Choosing moments to bound the energy of a C₁₄H₁₄ hydrocarbon with one hexagon in the Hubbard model

The molecule is C₁₄H₁₄, with the SMILES C=CC=Cc1cccc(C=CC=C)c1. Its 14 carbons, numbered in that order, have one π orbital each, and the 14 bonds are 1–2–…–13, 5–14 and 9–14. The Hamiltonian is H = −t Σ hᵢⱼ + U Σ nᵢ↑nᵢ↓, where hᵢⱼ = Σσ (c†ᵢσ cⱼσ + h.c.) hops along a bond. Here t = 1 and U = 1, so energies are in units of t.

E₀ is the lowest energy of this finite lattice model with 14 π electrons. Which of 10 families of constraints raise a lower bound on it most?

Bounds are rounded outwards (lower ones down, upper ones up). Unless stated otherwise, gaps and percentages come from the printed numbers.

The Hückel levels are ±2.241, ±1.802, ±1.578, ±1.247, ±1.107, ±0.511 and ±0.445, so 14 free electrons close a shell below a gap of 0.890, at a total of −17.86. With the interaction, the best determinant found gives E₀ ≤ −14.36235, and a matrix-product state of bond dimension 200 gives E₀ ≤ −14.63904. Their difference, 0.27669, serves as the correlation energy.

A ground state makes the matrix ⟨A†B⟩ positive semidefinite for A, B in any list of operators, and has ⟨A†(Σnᵢ − 14)⟩ = 0, so the least ⟨H⟩ under these conditions is a lower bound. The first list has 1, cᵢσ, nᵢ, nᵢ↑nᵢ↓, cᵢ↑cᵢ↓, the spins Sᵢ and their adjoints. Averaging over spin rotations, particle–hole conjugation and the symmetry (1↔13, 2↔12, 3↔11, 4↔10, 5↔9, 6↔8) leaves 229 unknown moments, and the bound is −17.86236, which up to rounding is no better than dropping the interaction. No state has the optimal moments found. They make atom 2 empty, single and double with probabilities p₀ = 0.000, p₁ = 1.000 and p₂ = 0.000, for which Cauchy–Schwarz limits √(⟨h₁₂⟩² + ⟨h₂₃⟩²) to √(8p₁)(√p₀ + √p₂) = 0.00, yet they have √(1.752² + 0.953²) = 1.99.

At atom 5 the equations of motion are
  [c₅↑, H] = −c₄↑ − c₆↑ − c₁₄↑ + n₅↓c₅↑,
  [n₅↓c₅↑, H] = n₅↓c₅↑ − (n₅↓c₄↑ − S⁻₅c₄↓ + c†₄↓c₅↑c₅↓) − (n₅↓c₆↑ − S⁻₅c₆↓ + c†₆↓c₅↑c₅↓) − (n₅↓c₁₄↑ − S⁻₅c₁₄↓ + c†₁₄↓c₅↑c₅↓).
They suggest some of these 10 candidates, each taken together with adjoints, spin-rotated images and i ↔ j:
- Hubbard operators: nᵢ↓cᵢ↑ on the 14 atoms
- bond hops: c†ᵢσ cⱼσ′ on the 14 bonds
- spin-dressed electrons: Sᶻᵢcⱼ↑ + S⁻ᵢcⱼ↓ on the 14 bonds
- charge-dressed electrons: nᵢcⱼ↑ on the 14 bonds
- spin-3/2 operators: S⁺ᵢcⱼ↓ on the 14 bonds
- exchange operators: Sᵢ·Sⱼ on the 14 bonds
- distant spin dressings: Sᶻᵢcₖ↑ + S⁻ᵢcₖ↓ on the 16 pairs i, k two bonds apart
- distant pairs: cᵢσ cₖσ′ on the 16 pairs i, k two bonds apart
- two-site density matrices: ρ ⪰ 0 on the 14 bonds
- three-site density matrices: ρ ⪰ 0 on the 16 connected triples

Each round tries every candidate left. The table gives the share of the remaining gap that it closes, and the best is kept. A row ends when its family is kept. We stop after six rounds. Figures for sets whose bounds aren't printed use unrounded values.

candidate | round 1 | round 2 | round 3 | round 4 | round 5 | round 6
Hubbard operators | 95%
bond hops | 84% | 0% | 12% | 7% | 16% | 8%
spin-dressed electrons | 0% | 54%
charge-dressed electrons | 59% | 24% | 17% | 13% | 19%
spin-3/2 operators | 0% | 0% | 13% | 0.1% | 0.2% | <0.1%
exchange operators | 0% | 0% | 0% | 0% | 0% | 0%
distant spin dressings | 0% | 37% | 49%
distant pairs | 0% | 0% | 0.1% | 0% | 0% | 0%
two-site density matrices | 35% | 0% | 0% | 0% | 0% | 0%
three-site density matrices | 72% | 18% | 21% | 17%

round | added | moments | largest block | seconds for the kept set | E₀ ≥ | gap/correlation energy
1 | Hubbard operators | 296 | 16 | 0.1 | −14.81605 | 64%
2 | spin-dressed electrons | 548 | 30 | 0.4 | −14.71985 | 29%
3 | distant spin dressings | 1046 | 46 | 1.2 | −14.67988 | 15%
4 | three-site density matrices | 1271 | 46 | 3.3 | −14.67310 | 12%
5 | charge-dressed electrons | 1788 | 60 | 6.9 | −14.66675 | 10%
6 | bond hops | 2016 | 60 | 7.8 | −14.66463 | 9.2%

The spin-dressed electrons work together with the Hubbard operators: they raise the bound by under 0.001 in round 1, but by 0.09620 in round 2. Once the Hubbard operators are in, the gain from bond hops falls from 2.705 to under 0.001. Leaving one family out of the final set multiplies its gap by 4.2 (Hubbard operators), 2.0 (spin-dressed electrons), 1.97 (distant spin dressings), 1.29 (three-site density matrices), 1.12 (charge-dressed electrons) and 1.08 (bond hops).

Here are some uncertified moments of the optima found, beside the symmetry-averaged trial state's. Spin correlations are left out where the energy needn't fix them yet.

moment | round 1 | round 2 | round 6 | trial state
⟨n₁↑n₁↓⟩ | 0.165 | 0.181 | 0.190 | 0.192
⟨n₂↑n₂↓⟩ | 0.198 | 0.207 | 0.208 | 0.208
⟨n₃↑n₃↓⟩ | 0.186 | 0.199 | 0.208 | 0.211
⟨n₄↑n₄↓⟩ | 0.181 | 0.197 | 0.204 | 0.208
⟨n₅↑n₅↓⟩ | 0.205 | 0.216 | 0.220 | 0.224
⟨h₁₂⟩ | 1.670 | 1.695 | 1.706 | 1.713
⟨h₂₃⟩ | 0.984 | 0.958 | 0.941 | 0.934
⟨h₃₄⟩ | 1.515 | 1.547 | 1.571 | 1.581
⟨h₄₅⟩ | 0.896 | 0.880 | 0.863 | 0.852
⟨h₅₆⟩ | 1.145 | 1.158 | 1.169 | 1.174
⟨S₁·S₂⟩ | – | −0.361 | −0.358 | −0.359
⟨S₂·S₃⟩ | – | −0.131 | −0.106 | −0.101
⟨S₃·S₄⟩ | – | −0.309 | −0.302 | −0.301
⟨S₄·S₅⟩ | – | −0.106 | −0.088 | −0.081

The mean occupations per one-electron orbital, each rounded on its own, are:

level | round 1 | round 2 | round 6 | trial state
−2.241 | 1.994 | 1.993 | 1.991 | 1.991
−1.802 | 1.990 | 1.989 | 1.988 | 1.988
−1.578 | 1.988 | 1.986 | 1.986 | 1.985
−1.247 | 1.980 | 1.984 | 1.984 | 1.984
−1.107 | 1.975 | 1.980 | 1.981 | 1.984
−0.511 | 1.898 | 1.935 | 1.956 | 1.965
−0.445 | 1.872 | 1.921 | 1.950 | 1.965
0.445 | 0.128 | 0.079 | 0.050 | 0.035
0.511 | 0.102 | 0.065 | 0.044 | 0.035
1.107 | 0.025 | 0.020 | 0.019 | 0.016
1.247 | 0.020 | 0.016 | 0.016 | 0.016
1.578 | 0.012 | 0.014 | 0.014 | 0.015
1.802 | 0.009 | 0.011 | 0.012 | 0.013
2.241 | 0.006 | 0.007 | 0.009 | 0.009

With the multipliers checked in interval arithmetic, the families kept give −14.66463 ≤ E₀ ≤ −14.63904. For other values of U, here is the bracket with the first list and Hubbard operators, and the share of it that one more family closes.

U | 2 | 4 | 8 | 16
E₀ ≤ | −11.966 | −8.173 | −4.632 | −2.408
E₀ ≥ | −12.529 | −9.383 | −5.999 | −3.340
bond hops | 4% | 5% | 3% | 2%
spin-dressed electrons | 56% | 54% | 55% | 58%
charge-dressed electrons | 22% | 21% | 20% | 17%
spin-3/2 operators | 0% | 0% | 0% | 0%
exchange operators | 0% | 0% | 0% | 0%
distant spin dressings | 34% | 27% | 19% | 10%
distant pairs | 0% | 0% | 0% | 0%
two-site density matrices | 0% | 0% | 0% | 0%
three-site density matrices | 26% | 32% | 44% | 57%